Eight spin-½ electrons on Haldane's sphere at 2l = 13 with V₀ and V₁ repulsion, total spin 3

N = 8 spin-½ electrons share the 14 orbitals of one Landau level on a sphere, a finite shell with l = 13/2. That is one flux quantum above the value 2l = 2 N − 4 of the Haldane–Rezayi ν = 1/2 state. With n_m the number of pairs of angular momentum 2l − m (spin triplets for odd m, singlets otherwise), and Haldane's pseudopotentials V_m as coefficients,
H = n₀ + 0.5 n₁.
Bound the lowest energy E with total spin S = 3.

Bounds are rounded outwards (lower ones down, upper ones up), and the certificate's constant down. Gaps come from the printed numbers, and the shares of the excess are rounded to sum to 100%.

The 14 numbers n_m ≥ 0 sum to 28, of which S(S + 1)/2 + 3N(N − 2)/8 = 24 are triplets. Spread evenly over the pair states they give 4.325, the mean energy of all 45,045 states with S = S_z = 3. The best S = 3 vector in 2,118 occupation states (0.2 s) gives E ≤ 1.891. Gaps to the upper bound are given as shares of the 2.434 gained below that mean.

Minimizing ⟨H⟩ over mean n_m, under conditions that every state obeys, bounds E from below. The rank-k density multipole has the square G_k = 8 + 2 Σ R_k(m) n_m ≥ 0, where the 6j symbol in R_k(m) = 14(−1)^m{13/2 13/2 13−m; 13/2 13/2 k} makes it a polynomial in x = (13 − m)(14 − m)/97.5 − 1: R₁ = x, R₂ = (195 x² + 2 x − 65)/128. The spin density gives G′_k = 24 + 2 (Σ_triplet − 3 Σ_singlet) R_k n_m ≥ 0.
The G_k with k ≤ 2 leave the bound at the trivial 0.
With G₁, …, G₃ alone, the minimum 0.508 has n₁ ≈ 1.02, n₂ = 4, n₃ = 288/23, n₇ ≈ 3.03 and n₉ ≈ 7.43, where R₃ ≈ −0.356, −0.450, −0.221, 0.411, −0.043 and G₁ = G₂ = G₃ = 0.
Each row gives the bound, and the multipole that its minimum violates most (relative to its constant term), both from unrounded n_m.
conditions | E ≥ | gap | worst multipole | time
G_k, k ≤ 2 | 0.000 | 78% | G₇ = −16 | <1 ms
G_k, k ≤ 3 | 0.508 | 57% | G₁₂ = −0.73 | 1 ms
G_k, k ≤ 4 | 0.508 | 57% | G₁₂ = −0.73 | 2 ms
G_k, k ≤ 5 | 0.508 | 57% | G₁₂ = −0.73 | 2 ms
G_k, k ≤ 6 | 0.508 | 57% | G₁₂ = −0.73 | 3 ms
G_k, k ≤ 8 | 0.508 | 57% | G₁₂ = −0.73 | 4 ms
G_k, k ≤ 10 | 0.508 | 57% | G₁₂ = −0.71 | 5 ms
G_k, k ≤ 12 | 0.521 | 56% | all ≥ 0 | 6 ms
all G_k, G′_k | 0.521 | 56% | all ≥ 0 | 10 ms

A rounded certificate for the full linear program subtracts
0.273 G₁ + 0.259 G₂ + 0.12 G₃ + 0.018 G₁₂ + 0.156 (triplets − 24)
from H, leaving the constant −1.61600 and pair energies ≥ 0.07591. So E ≥ 28·0.07591 − 1.61600 ≥ 0.509. The best trial state's excess of 1.382 over that sits, by unrounded values, in G₃ (31%), G₂ (25%), n₅ (13%), n₄ (10%), G₁₂ (6%) and n₆ (4%), with the other 11% in smaller terms. The unrounded certificate, which isn't printed, proves the stronger 0.521.

For cubic O, O†O + OO† has no three-body part, so it constrains the n_m too. Its positivity for O = a†a†a† (T1: 34 blocks up to 5×5, 60 ms) leaves the bound as it is. Adding O = a†a†a (T2: 39 blocks up to 14×14, 0.2 s) gives 1.271 (gap 25%). In all, 1.271 ≤ E ≤ 1.891, with the lower bound from the run with T2, whose own certificate isn't printed.

The mean n_m for m ≤ 9 at each optimum, and the structure factor from all the unrounded n_m (uncertified):
m | x | spread evenly | linear program | + T1, T2 | best trial
0 | 0.87 | 1.03 | 0 | 0.00 | 0.07
1 | 0.60 | 6.59 | 1.04 | 2.54 | 3.64
2 | 0.35 | 0.88 | 4.00 | 3.25 | 2.18
3 | 0.13 | 5.54 | 12.43 | 9.11 | 7.71
4 | −0.08 | 0.72 | 0 | 0.10 | 0.69
5 | −0.26 | 4.48 | 0 | 3.55 | 4.41
6 | −0.43 | 0.57 | 0 | 0.00 | 0.37
7 | −0.57 | 3.43 | 3.44 | 3.69 | 3.49
8 | −0.69 | 0.42 | 0 | 0.37 | 0.37
9 | −0.79 | 2.37 | 6.89 | 3.55 | 2.96
G_k/8 for k = 1, …, 12, linear program: 0, 0, 0, 0.91, 2.90, 0.85, 0.11, 0.37, 0.04, 1.30, 0.74, 0.
+ T1, T2: 0.003, 0.07, 0.28, 1.01, 1.73, 0.93, 0.57, 0.42, 0.45, 0.62, 0.59, 0.43.
Best trial: 0.02, 0.17, 0.44, 1.00, 1.22, 0.81, 0.62, 0.51, 0.51, 0.58, 0.61, 0.53.

The same conditions, spin by spin:
S | E ≥ | E ≤
0 | 0.763 | 1.333
1 | 0.827 | 1.377
2 | 0.983 | 1.462
3 | 1.271 | 1.891
4 | 1.896 | 2.301
The ground state must have S ≤ 3. A Zeeman term −B S_z forces S = 4 when B > 1.030, and can't when 0 ≤ B < 0.217.